Casimir bounds for Cr₆Fe₃ as a 9-site fragment of the honeycomb lattice

Sites 1, 5, 9 are Fe³⁺ (s = 5/2); sites 2, 3, 4, 6, 7, 8 are Cr³⁺ (s = 3/2). H = Σ J Sᵢ·Sⱼ over 8 bonds (model values, cm⁻¹):
J = 20 on 2–4, 3–4, 6–7, 7–8
J = 10 on 1–2, 4–5, 5–7, 8–9
Bound E₀, the lowest of its 884,736 energies, by splitting H into solvable pieces.

Bounds are rounded outwards (lower ones down, upper ones up). Gaps, the slack and its shares come from the printed numbers.

If H is a sum of pieces, E₀ is at least the sum of their lowest eigenvalues. S(A) sums the spins on the sites A, so S(A)² = Σ s(s+1) + 2Σ Sᵢ·Sⱼ. Two such spins of sizes a and b, coupled to c (written a ⊗ b → c), have S(A)·S(B) = [c(c+1) − a(a+1) − b(b+1)]/2. Images are under (1 9)(2 8)(3 6)(4 7).

Minimizing each bond, E₀ ≥ −4×10×(3/2)×(5/2 + 1) − 4×20×(3/2)×(3/2 + 1) = −510. That would need S₄·S(2,3,5) = −2×3.75 − 5.25 = −12.75, below its minimum −9.75.

A star is a site with some of its neighbours. A linear program shares the couplings among stars:
  10 S₄·S(2,3,5) ≥ −10×(3/2)×(11/2 + 1) = −97.5; likewise S₇·S(5,6,8)
  10 S₄·S(2,3) ≥ −10×(3/2)×(3 + 1) = −60; likewise S₇·S(6,8)
  10 S₁·S₂ ≥ −10×(3/2)×(5/2 + 1) = −52.5; likewise S₈·S₉
Pairs in several pieces get their full J: 2×10 = 20 on 2–4, 3–4 (and pairs equivalent by symmetry). So E₀ ≥ −2×97.5 − 2×60 − 2×52.5 = −420.

Any state's mean energy bounds E₀ from above. A collinear state with 2, 3, 5, 6, 8 down satisfies every bond and gives −4×45 − 4×37.5 = −330. In a coupled state Sᵢ acts as gᵢS(A) (projection theorem), with g = 1 at first. Joining A to B adds the energy K times the product S(A)·S(B), where K = Σ J gᵢgⱼ over the bonds between them:
  Align S(1,4) to 4: g = 3/8 for s = 3/2 and 5/8 for s = 5/2.
  Align S(2,3) to 3: g = 1/2.
  Align S(6,8) to 3: g = 1/2.
  Align S(7,9) to 4: g = 3/8 for s = 3/2 and 5/8 for s = 5/2.
  S(1,4) with S(2,3), 4 ⊗ 3 → 1: product (2 − 20 − 12)/2 = −15, K = 10×(1/2)×(5/8) + 2×20×(3/8)×(1/2) = 10.625, energy −159.375; g scales by (20 − 15)/2 = 5/2 and −3/2.
  S(1,2,3,4) with S₅, 1 ⊗ 5/2 → 3/2: product (3.75 − 2 − 8.75)/2 = −3.5, K = 10×(15/16) = 9.375, energy −32.8125; g scales by (2 − 3.5)/3.75 = −2/5 and 7/5.
  S(1…5) with S(6,8), 3/2 ⊗ 3 → 9/2: product (24.75 − 3.75 − 12)/2 = 4.5, K = 0, energy 0; g scales by (3.75 + 4.5)/24.75 = 1/3 and 2/3.
  S(1…6,8) with S(7,9), 9/2 ⊗ 4 → 1/2: product (0.75 − 24.75 − 20)/2 = −22, K = 10×(3/8)×(7/15) + 2×20×(1/3)×(3/8) + 10×(1/3)×(5/8) = 53/6, energy −583/3.
So E₀ ≤ −159.375 − 32.8125 − 583/3 = −18553/48, with S = 1/2.

method | certified E₀ | relative gap to −396.11
8 bonds | ≥ −510.00 | 29%
+ 11 stars | ≥ −420.00 | 6.0%
+ mixtures of S(A)², S(B)², S(A)·S(B) (0.2 s) | ≥ −420.00 | 6.0%
SDP, ⟨O†O⟩ ≥ 0 for O linear in the spins (20 moments, <0.1 s) | ≥ −529.13 | 34%
SDP, O quadratic (366 moments, 0.2 s) | ≥ −396.70 | 0.15%
collinear | ≤ −330.00 | 17%
coupled | ≤ −386.52 | 2.4%
matrix-product state (72 multiplets kept, S = 1/2, 0.5 s) | ≤ −396.11 | 0

Uncertified ⟨Sᵢ·Sⱼ⟩, averaged over images, in the matrix-product state (coupled state in brackets): −4.80 (−4.64) on 1–2, −2.60 (−2.78) on 2–4, −2.94 (−2.78) on 3–4, −3.93 (−3.57) on 4–5. The last split's slack, −396.11 + 420 = 23.89, divides among its pieces by how far their means in that state (from unrounded correlations) exceed their minima:
piece | mean | minimum | share with images
10 S₄·S(2,3) | −55.4 | −60 | 39%
10 S₁·S₂ | −47.95 | −52.5 | 38%
10 S₄·S(2,3,5) | −94.7 | −97.5 | 23%